Moment bounds for a square of two-orbital ions with 11 electrons

The cluster has eight orbitals and 11 electrons, with model parameters in eV:
- ions A, B, C and D: orbitals a and b at ε = 0, with a raised by 1; U = 4, J = 0.8
Each atom has Σ εᵢnᵢ + U Σ nᵢ↑nᵢ↓, plus Kanamori's (U − 5J/2)nᵢnⱼ − 2J Sᵢ·Sⱼ + J(c†ᵢ↑c†ᵢ↓cⱼ↓cⱼ↑ + h.c.) for each pair of its orbitals. The hopping −t Σσ (c†ᵢσ cⱼσ + h.c.) has t = 1.4 for A(a)–B(a), B(a)–C(a), C(a)–D(a) and A(a)–D(a); t = 0.35 for A(b)–B(b), B(b)–C(b), C(b)–D(b) and A(b)–D(b).

E(S) is this finite model's lowest energy with total spin S, measured from 29.6 eV, the rounded minimum without hopping. Do high-degree operators on single atoms or bilinears between atoms give the better lower bound?

Bounds are rounded outwards (lower ones down, upper ones up, after a tiny safety margin that can shift even round values). Gaps and percentages come from the printed numbers, and those marked ≤ are rounded up.

Writing n(s) for n electrons with spin s, the interacting atoms have these lowest energies at and near their fillings:
- A, B, C and D: 1(1/2) at 0; 2(0) at 3.719; 2(1) at 2.6; 3(1/2) at 9; 4(0) at 18

Without hopping, a lowest state has 2(1) on A, 3(1/2) on B, 3(1/2) on C and 3(1/2) on D, at 2.6 + 9 + 9 + 9. With it, numerical eigenvectors give E(1/2) ≤ −4.0147, E(3/2) ≤ −3.8714 and E(5/2) ≤ −1.8392. For certified lower bounds we minimize ⟨H⟩ over symmetric moments that make ⟨X†Y⟩ positive semidefinite for X and Y in one list for the whole cluster, in a state annihilated by Σnᵢ − 11, by the total Sᶻ − S and S⁺, and by operators that lead to an impossible sector. The list always has 1, c, c† and the bilinears within each atom.

One route adds the bilinears between atoms, which gives the D, Q and G conditions. The other makes each interacting atom's density matrix positive, and adds the spin-½ parts of its cubic operators c†cc and quintic ones c†c†ccc, with adjoints, in which just one orbital, a hopping one, appears an odd number of times. For example, with A's orbitals numbered in order, the commutator of c₁↑ with that atom's energy is c₁↑ + 4n₁↓c₁↑ + 1.6n₂↑c₁↑ + 2.4n₂↓c₁↑ − 0.8S⁻₂c₁↓ + 0.8c†₁↓c₂↓c₂↑. Spin dressing adds Sᶻc↑ + S⁻c↓, with an ion's spin and another atom's hopping electron.

constraints | moments for each S | seconds | E(1/2) ≥ | E(3/2) ≥ | E(5/2) ≥ | gap/|E(1/2)|
atomic density matrices | 85, 85, 85 | 0.3 | −6.301 | −6.301 | −2.501 | 57%
those + cubic | 197, 197, 197 | 0.5 | −4.875 | −4.233 | −1.9153 | 21%
those + cubic + quintic | 437, 437, 437 | 1.3 | −4.771 | −4.185 | −1.9153 | 19%
DQG | 260, 260, 260 | 0.8 | −4.222 | −3.9470 | −1.8576 | 5.2%
DQG + atomic density matrices | 265, 265, 265 | 1.6 | −4.222 | −3.9470 | −1.8576 | 5.2%
both routes | 585, 585, 585 | 4.0 | −4.184 | −3.9232 | −1.8482 | 4.2%
both + spin dressing | 773, 773, 773 | 7.8 | −4.151 | −3.9179 | −1.8426 | 3.4%

For the doublet, which hopping takes down to −4.01 eV, the atomic route leaves 3.6 times the gap that DQG does. The trial states put the quartet 143.3 meV above the doublet, and the table proves at least 96.8 meV. These are some uncertified optimal moments for S = 1/2, each rounded on its own, where a hop is Σσ (c†c + h.c.).

mean of | first row | with cubic | DQG | last row | trial state, symmetrized
electrons in A(a) | 1.000 | 1.089 | 1.030 | 1.033 | 1.002
electrons in A(b) | 1.750 | 1.661 | 1.720 | 1.717 | 1.748
spin squared on A | 1.062 | 0.923 | 0.863 | 0.867 | 0.849
hop A(a)–B(a) | 1.000 | 0.940 | 0.874 | 0.879 | 0.879
hop A(b)–B(b) | 0.500 | 0.642 | 0.453 | 0.481 | 0.454
spin product of A and B | −0.272 | −0.248 | −0.408 | −0.402 | −0.424

Scaling every hopping changes the comparison as follows.

S | factor | E(S) ≤ | with cubic | gap | DQG | gap
1/2 | 0.25 | −0.4568 | −0.735 | 61% | −0.679 | 49%
1/2 | 0.5 | −1.4344 | −1.959 | 37% | −1.659 | 16%
1/2 | 2 | −9.8738 | −11.278 | 14% | −10.138 | 2.7%
1/2 | 4 | −23.3288 | −24.652 | 5.7% | −23.465 | 0.58%
3/2 | 0.25 | −0.3955 | −0.558 | 41% | −0.583 | 47%
3/2 | 0.5 | −1.2884 | −1.583 | 23% | −1.446 | 12%
3/2 | 2 | −9.8195 | −10.136 | 3.2% | −9.8493 | 0.30%
3/2 | 4 | −22.2201 | −22.480 | 1.2% | −22.2358 | 0.071%
5/2 | 0.25 | −0.17499 | −0.17501 | ≤0.02% | −0.17501 | ≤0.02%
5/2 | 0.5 | −0.34999 | −0.481 | 37% | −0.35001 | ≤0.01%
5/2 | 2 | −5.2709 | −5.3596 | 1.7% | −5.2882 | 0.33%
5/2 | 4 | −12.2356 | −12.341 | 0.86% | −12.2468 | 0.092%